Three qubits on a chain with ZZ coupling, and two modes with transverse and quadrature coupling

With Pauli matrices X, Y, Z and untruncated oscillators a and b, in units of a's quantum,
H = Z₁Z₂ + Z₂Z₃ + a†a + 0.5b†b + 0.5(X₁ + X₂ + X₃)(a + a†) + [0.6iY₂b† + h.c.].
Bound the ground energy E from below, by sums of squares and by constraints on the ground state's moments.

Bounds are rounded outwards (lower ones down, upper ones up). Gaps and percentages come from the printed numbers, unless stated otherwise.

H is real and commutes with X₁X₂X₃(−1)^(b†b), Y₁Y₂Y₃(−1)^(a†a) and the relabelling (3 → 1, 1 → 3). A Ritz state with up to 16 quanta gives E ≤ −2.78497, which is S ≈ 0.785 below the uncoupled level at −2.000. Dropping the squares A†A with A = 0.5(X₁ + X₂ + X₃) + a and 0.5A†A with A = 1.2iY₂ + b leaves −1.47 − 0.5(X₁X₂ + X₁X₃ + X₂X₃) + Z₁Z₂ + Z₂Z₃, so E ≥ −3.8733, a gap of 1.4 S.

Any other squares A†A may be dropped too, if what remains acts on the qubits alone. Letting A combine a, a†, b, b† and qubit operators of the same symmetry gives −2.9543, closing 84% of that gap. Further terms in A, the best pair first, with the runners-up in brackets:
Z₂b and Z₂b†: −2.8715, 92% closed (in their place, the pair with Z₂a would reach about −2.8715 and that with X₁Z₂X₃b −2.9091).
X₁X₃a and X₁X₃a†: −2.8274, 96% closed (in their place, the pair with Z₁Z₃a would reach about −2.8480 and that with Y₁Y₃a −2.8519).
X₁Z₂X₃b and X₁Z₂X₃b†: −2.8238, 96% closed (in their place, the pair with X₁X₃b would reach about −2.8249 and that with (i(Y₁X₂Z₃a + Z₁X₂Y₃a)) −2.8258).
(i(X₁Y₂b + Y₂X₃b)) and (i(X₁Y₂b† + Y₂X₃b†)): −2.8165, 97% closed (in their place, the pair with (X₁X₂b + X₂X₃b) would reach about −2.8175 and that with (i(Y₁X₂Z₃a + Z₁X₂Y₃a)) −2.8216).
Y₁Y₃a and Y₁Y₃a†: −2.8127, 97% closed (in their place, the pair with Z₁Z₃a would reach about −2.8127 and that with (Y₁Y₂Z₃b + Z₁Y₂Y₃b) −2.8145).

Pruned and rounded, such a certificate is H = R + Σ Qᵢⱼvᵢ†vⱼ, with Q positive semidefinite and given by its lower triangle:
v = (X₁ + X₃, X₂, i(Z₁Y₂ + Y₂Z₃), X₁Z₂Z₃ + Z₁Z₂X₃, a, a†, Z₂b, Z₂b†, X₁X₃a, X₁X₃a†),
Q = [0.341; 0.01, 0.938; −0.002, −0.313, 0.11; 0.183, 0.019, −0.009, 0.112; 0.258, 0.263, −0.084, 0.138, 0.268; −0.246, 0.237, −0.084, −0.138, −0.12, 0.264; −0.019, 0.357, −0.092, −0.004, 0.097, 0.046, 0.401; 0.019, −0.243, 0.092, 0.004, −0.046, −0.097, 0, 0.099; 0.265, 0.1, −0.039, 0.135, 0.224, −0.14, −0.07, −0.04, 0.253; 0.223, −0.1, 0.039, 0.135, 0.14, −0.224, 0.04, 0.07, 0.12, 0.215].
Expanding reproduces H's terms with oscillators, for example:
X₁a: 0.258 − 0.246 + 0.265 + 0.223 = 0.5
X₂a: 0.263 + 0.237 = 0.5
iY₂b: −0.357 − 0.243 = −0.6
a†a: 0.268 + 0.264 + 0.253 + 0.215 = 1
b†b: 0.401 + 0.099 = 0.5
iY₁Z₂a: 0.135 − 0.135 = 0
iZ₁Y₂a: 0.084 − 0.084 = 0
X₁Z₂b: −0.019 + 0.019 = 0
Z₁X₂b: −0.092 + 0.092 = 0
X₁Z₃b: −0.004 + 0.004 = 0
What remains is R = −2.642 − 0.002(X₁X₂ + X₂X₃) + 0.004(Y₁Y₂ + Y₂Y₃) + 0.008(Z₁Z₂ + Z₂Z₃) − 0.234X₁X₃ − 0.224Y₁Y₃ − 0.22Z₁Z₃, whose lowest eigenvalue gives E ≥ −2.883. This short version closes 91% of the first gap.

Allowing every A that is linear in the oscillators is the same as minimizing ⟨H⟩ over moments of degree 2 with all ⟨A†A⟩ ≥ 0, and gives −2.7933. An eigenstate also has ⟨[H, O]⟩ = 0, which that optimum violates. Of the most violated cases, these four gain most, with shares from unrounded bounds:
[H, X₁Z₂Z₃a] = −0.5Z₂Z₃ − 0.5i(X₁Y₂Z₃ + X₁Z₂Y₃) + 2iY₁Z₃a − X₁Z₂Z₃a − i(X₁Y₂Z₃a² + X₁Y₂Z₃a†a + X₁Z₂Y₃a² + X₁Z₂Y₃a†a) + 1.2(X₁X₂Z₃ab − X₁X₂Z₃b†a) has the mean −0.090. Imposed alone, it closes 16% of what is left.
[H, X₁X₃a²] = −X₁a − X₃a − X₁X₂X₃a − 2X₁X₃a² + 2i(X₁Z₂Y₃a² + Y₁Z₂X₃a²) has the mean 0.13. Imposed alone, it closes 7.8% of what is left.
[H, X₁X₂X₃a] = −0.5(X₁X₂ + X₁X₃ + X₂X₃) − X₁X₂X₃a − 1.2(X₁Z₂X₃ab − X₁Z₂X₃b†a) has the mean 0.033. Imposed alone, it closes 6.6% of what is left.
[H, X₁Z₃b] = −0.6iX₁Y₂Z₃ − 0.5X₁Z₃b + 2iY₁Z₂Z₃b − i(X₁Y₃ab + X₁Y₃a†b) has the mean −0.050. Imposed alone, it closes 6.4% of what is left.
A ground state has ⟨O†[H, O]⟩ ≥ 0 as well, since O cannot lower its energy. The cases that limit the fourth moments are
O = a²: ⟨X₁a†²a + X₂a†²a + X₃a†²a + 2a†²a²⟩ ≤ 0.
O = ab: ⟨0.6iY₂a†b†a + 0.5(X₁a†b†b + X₂a†b†b + X₃a†b†b) + 1.5a†b†ab⟩ ≤ 0.
O = b²: ⟨1.2iY₂b†²b + b†²b²⟩ ≤ 0.

In the table O runs over the products whose commutator fits the degree, and ⟨Oᵢ†[H, Oⱼ]⟩ is a positive matrix. A row keeps the bound from a subset of its constraints if that came out higher.
constraints | moments | lower bound | gap/S | time
degree 2: squares | 80 | −2.7933 | 0.011 | 20 ms
and [H, O] | 80 | −2.7880 | 0.0039 | 20 ms
and O†[H, O] | 80 | −2.7880 | 0.0039 | 80 ms
degree 4: squares alone | 361 | −2.7933 | 0.011 | 0.7 s
and O†[H, O] for O = a², ab, b² | 361 | −2.7864 | 0.0018 | 0.6 s
and [H, O] | 361 | −2.78555 | 7.4e-4 | 0.7 s
and O†[H, O] | 361 | −2.78555* | 7.4e-4 | 6 s
*Proved, but the solver was too inaccurate to tell whether these constraints give more.
Squares of degree 4 alone gain nothing, as their quartic terms cannot cancel. The solver's residuals are bounded with the ground state's ‖aᵏψ‖ ≤ 1.5ᵏ and ‖bᵏψ‖ ≤ 1.2ᵏ, which follow from taking those powers for O.

With ⟨H⟩ held below the Ritz bound, the sixth row encloses these moments of the equal mixture of ground states:
moment | first row's optimum (uncertified) | proved
⟨Z₁Z₂⟩ | −0.435 | [−0.435, −0.427]
⟨X₁a⟩ | −1.112 | [−1.13, −1.11]
⟨X₂a⟩ | −0.938 | [−0.96, −0.94]
⟨iY₂b⟩ | 0.290 | [0.260, 0.271]
⟨a²⟩ | 1.581 | [1.58, 1.61]
⟨a†a⟩ | 1.499 | [1.49, 1.53]
⟨b†b⟩ | 0.178 | [0.13, 0.16]